Four strictly correlated electrons in a dot of 15 squares

In the continuous plane, the density ρ is constant on unit squares, listed with their lowest corners: A (2,0) 0.3, B (0,1) 0.1, C (1,1) 0.2, D (2,1) 0.1, E (0,2) 0.4, F (1,2) 0.1, G (2,2) 0.3, H (0,3) 0.2, J (1,3) 0.4, K (2,3) 0.3, L (0,4) 0.3, M (1,4) 0.3, P (2,4) 0.4, Q (0,5) 0.3, R (1,5) 0.3. Pairs at distance d repel with w = 1/d. V is the least mean repulsion of any plan, a joint distribution of the 4 positions with density ρ.

Bounds on V are rounded outwards (lower ones down, upper ones up). Gaps come from the printed numbers.

With ∫rρ = (6.1, 13.7) and ∫r²ρ ≈ 68.067, the mean d² of a pair is at most (2/3)(68.067 − 224.9/4) ≈ 7.895, which would need a fixed centre of mass. As w is falling and convex in d², V ≥ 2.135.

A plan on cell centres becomes a continuous one, with the same distances, when all particles slide together across their cells. This one gives V ≤ 2.665:
probability | cells | d² | repulsion, rounded
0.1 | AEKM | 8, 9, 17, 5, 5, 2 | 0.3536 + 0.3333 + 0.2425 + 0.4472 + 0.4472 + 0.7071 = 2.5309
0.1 | AFLP | 5, 20, 16, 5, 5, 4 | 0.4472 + 0.2236 + 0.2500 + 0.4472 + 0.4472 + 0.5000 = 2.3152
0.1 | AJLP | 10, 20, 16, 2, 2, 4 | 0.3162 + 0.2236 + 0.2500 + 0.7071 + 0.7071 + 0.5000 = 2.7040
0.1 | BJPQ | 5, 13, 16, 2, 5, 5 | 0.4472 + 0.2774 + 0.2500 + 0.7071 + 0.4472 + 0.4472 = 2.5761
0.2 | CHKR | 5, 5, 16, 4, 5, 5 | 0.4472 + 0.4472 + 0.2500 + 0.5000 + 0.4472 + 0.4472 = 2.5388
0.1 | DJLP | 5, 13, 9, 2, 2, 4 | 0.4472 + 0.2774 + 0.3333 + 0.7071 + 0.7071 + 0.5000 = 2.9721
0.1 | EGJR | 4, 2, 10, 2, 10, 4 | 0.5000 + 0.7071 + 0.3162 + 0.7071 + 0.3162 + 0.5000 = 3.0466
0.2 | EGMQ | 4, 5, 9, 5, 13, 2 | 0.5000 + 0.4472 + 0.3333 + 0.4472 + 0.2774 + 0.7071 = 2.7122

For a lower bound, take any plan and round each coordinate up or down at random, independently and without bias, to a mesh of spacing h. That adds a variance of h²/6 on average, so if w″ ≤ κ the repulsion rises by at most κh²/6 for each pair and axis, or 2κh² in all. Lowering 1/d to (3c² − d²)/(2c³) for d < c makes κ = 2/c³. Whatever the plan, each cell's weight goes equally to its corners, giving node occupations m. So for any potential u on the nodes, the rounded plan costs at least the mesh bound, Σmu + min(repulsion − Σu), minimized over all their configurations. For h = 1 and c = 2.5, with an optimal u rounded:
y = 0, x = 2, 3: m = 0.075, 0.075; u = 0.048, 0
y = 1, x = 0, 1, 2, 3: m = 0.025, 0.075, 0.15, 0.1; u = 0.143, 0.246, 0.27, 0.17
y = 2, x = 0, 1, 2, 3: m = 0.125, 0.2, 0.175, 0.1; u = 0.356, 0.53, 0.547, 0.375
y = 3, x = 0, 1, 2, 3: m = 0.15, 0.275, 0.275, 0.15; u = 0.498, 0.715, 0.733, 0.53
y = 4, x = 0, 1, 2, 3: m = 0.125, 0.3, 0.35, 0.175; u = 0.52, 0.729, 0.733, 0.532
y = 5, x = 0, 1, 2, 3: m = 0.15, 0.3, 0.25, 0.1; u = 0.386, 0.561, 0.565, 0.377
y = 6, x = 0, 1, 2: m = 0.075, 0.15, 0.075; u = 0.189, 0.29, 0.267
Rounded down, Σmu is 2.0354 and the minimum is 0.2304, with particles at (1, 2), (2, 3), (0, 5) and (3, 5).

Finer meshes, with upper bounds from sliding plans across cells of side h (the best of which stands for V in gap/V), give
h | nodes | c | mesh bound | 2κh², rounded up | V ≥ | V ≤ | gap/V | time
1 | 25 | 2.5 | 2.265 | 0.256 | 2.009 | 2.665 | 26% | 0.07 s
1/2 | 79 | 2.1 | 2.420 | 0.108 | 2.312 | 2.543 | 9.1% | 2 s

Averages over the finest plan (uncertified):
one electron in | the others' centre | nearest neighbour
A, around (2.5, 0.5) | (1.4, 3.9) | 2.8
B, around (0.5, 1.5) | (1.7, 4.1) | 2.3
C, around (1.5, 1.5) | (1.5, 4.3) | 2.1
D, around (2.5, 1.5) | (1.2, 4.2) | 2.3
E, around (0.5, 2.5) | (1.9, 3.7) | 2.0
F, around (1.5, 2.5) | (1.6, 3.7) | 1.8
G, around (2.5, 2.5) | (1.1, 3.9) | 1.9
H, around (0.5, 3.5) | (1.8, 3.5) | 1.9
J, around (1.5, 3.5) | (1.6, 3.5) | 1.7
K, around (2.5, 3.5) | (1.3, 3.2) | 1.8
L, around (0.5, 4.5) | (1.9, 2.9) | 1.8
M, around (1.5, 4.5) | (1.5, 2.9) | 1.7
P, around (2.5, 4.5) | (1.2, 3.2) | 1.7
Q, around (0.5, 5.5) | (1.8, 3.1) | 2.0
R, around (1.5, 5.5) | (1.5, 2.9) | 1.8